Effective mass along ∇x from the ground state's density, in a base-centred orthorhombic lattice with space group Cmcm

In the infinite continuum, H = −∇² + (∇²√ρ)/√ρ has ground state √ρ, where

ρ = 1 + 0.7 C₁ − 0.5 C₂
C₁ = cos x sin y sin z
C₂ = cos x cos y cos 2z

The coordinates are the phases of the reciprocal basis vectors, in which ∇² = ∂x² + 1.5∂y² + 0.5∂z². For small k along ∇x the lowest band is φ|k|². Bound φ = m/m*, which is also a mean-field condensate's superfluid fraction at this density.

Bounds are rounded outwards (lower ones down, upper ones up). Percentages come from the printed numbers.

For periodic u, the state √ρ exp(iκ(x + u)) has energy κ²J, where J = ⟨ρ|∇(x + u)|²⟩ is a mean over the cell. The best u is exact to order κ², so φ = min J. Subdividing the cell proves 0.13 ≤ ρ ≤ 1.87, so φ ≥ 0.13. By Cauchy–Schwarz, any conserved current also gives a lower bound. A uniform one gives φ ≥ 1/⟨1/ρ⟩ ≥ 0.87, and straight streamlines (Leggett) the mean of each line's harmonic mean, φ ≥ 0.89. At fixed x, ρ averages to 1, so no u(x) improves on φ ≤ 1.

Any u has a residual r = ∇·ρ∇(x + u), and correcting it would lower J by exactly ⟨r (−∇·ρ∇)⁻¹ r⟩. Replacing ρ there by its extremes puts the minimum between J − R/0.13 and J − R/1.87, where R = ⟨r (−∇²)⁻¹ r⟩. These ten waves are needed, with −∇²f = tf:

wave | t | mean square
f₁ = sin x sin y sin z | 3 | 1/8
f₂ = sin x cos y cos 2z | 4.5 | 1/8
f₃ = sin 2x | 4 | 1/2
f₄ = sin 2x cos 2z | 6 | 1/4
f₅ = sin 2x cos 2y | 10 | 1/4
f₆ = sin 2x sin 2y sin z | 10.5 | 1/8
f₇ = sin 2x cos 2y cos 2z | 12 | 1/8
f₈ = sin 2x cos 4z | 12 | 1/4
f₉ = sin 2x sin 2y sin 3z | 14.5 | 1/8
f₁₀ = sin 2x cos 2y cos 4z | 18 | 1/8

∇x·∇C₁ = −f₁ and ∇x·∇C₂ = −f₂. So u = 0 has r = −0.7 f₁ + 0.5 f₂ and R = 0.7²×(1/8)/3 + 0.5²×(1/8)/4.5 ≈ 0.02736, giving 0.789 ≤ φ ≤ 0.986, which gains nothing from below. Next vary u in f₁ and f₂.

−∇·(C₁∇f₁) = (1/4) f₃ − (3/8) f₄ − (5/8) f₅ + (3/4) f₇
−∇·(C₂∇f₁) = −(9/16) f₆ + (13/16) f₉
−∇·(C₁∇f₂) = −(3/4) f₆ + f₉
−∇·(C₂∇f₂) = (1/4) f₃ + (5/8) f₅ + (3/4) f₈ + (9/8) f₁₀

With coefficients c₁ and c₂, J = 1 + 0.175 c₁ − 0.125 c₂ + 0.375 c₁² + 0.5625 c₂². Near its minimum, u = −0.23 f₁ + 0.11 f₂ has J ≈ 0.97264 and
r = −0.01 f₁ + 0.005 f₂ + 0.054 f₃ − 0.060375 f₄ − 0.06625 f₅ + 0.1224375 f₆ + 0.12075 f₇ + 0.04125 f₈ − 0.1704375 f₉ + 0.061875 f₁₀.
Then R ≈ 0.00127 (its largest parts being 29% from f₃, 20% from f₉ and 14% from f₆), so 0.9628 ≤ φ ≤ 0.9720. The best u has the symmetry of ∇x·∇ρ, and all such waves up to a cutoff give:

symmetrized waves in u | J ≤ | φ ≥ | φ ≤ | width/(1 − φ) | time
4 with t ≤ 4.5 | 0.9723 | 0.9648 | 0.9718 | 24% | 0.9 ms
10 with t ≤ 10.5 | 0.9718 | 0.9673 | 0.9715 | 14% | 0.9 ms
23 with t ≤ 18 | 0.97111 | 0.97066 | 0.97108 | 1.4% | 1 ms
51 with t ≤ 30.5 | 0.971031 | 0.970944 | 0.971025 | 0.28% | 1 ms
115 with t ≤ 52.5 | 0.9710150 | 0.9710058 | 0.9710144 | 0.030% | 3 ms
255 with t ≤ 90 | 0.97101294 | 0.97101219 | 0.97101289 | 0.0024% | 7 ms

So 1.02985244 ≤ m*/m ≤ 1.02985319. Second order in ρ − 1 gives 1 − 0.02736, which is provably too high, by about 5.6% of 1 − φ. Along ∇y, φ lies in [0.9551, 0.9552], so that direction is heavier. Along ∇z, φ lies in [0.9742, 0.9743], so that direction is lighter.

Changing the modulation gives:

ρ | second order | certified φ
1 + 0.35 C₁ − 0.25 C₂ | 0.9932 | [0.9930, 0.9931]
1 − 0.5 C₂ | 0.9931 | [0.9929, 0.9930]
1 + 0.7 C₁ | 0.9796 | [0.9786, 0.9787]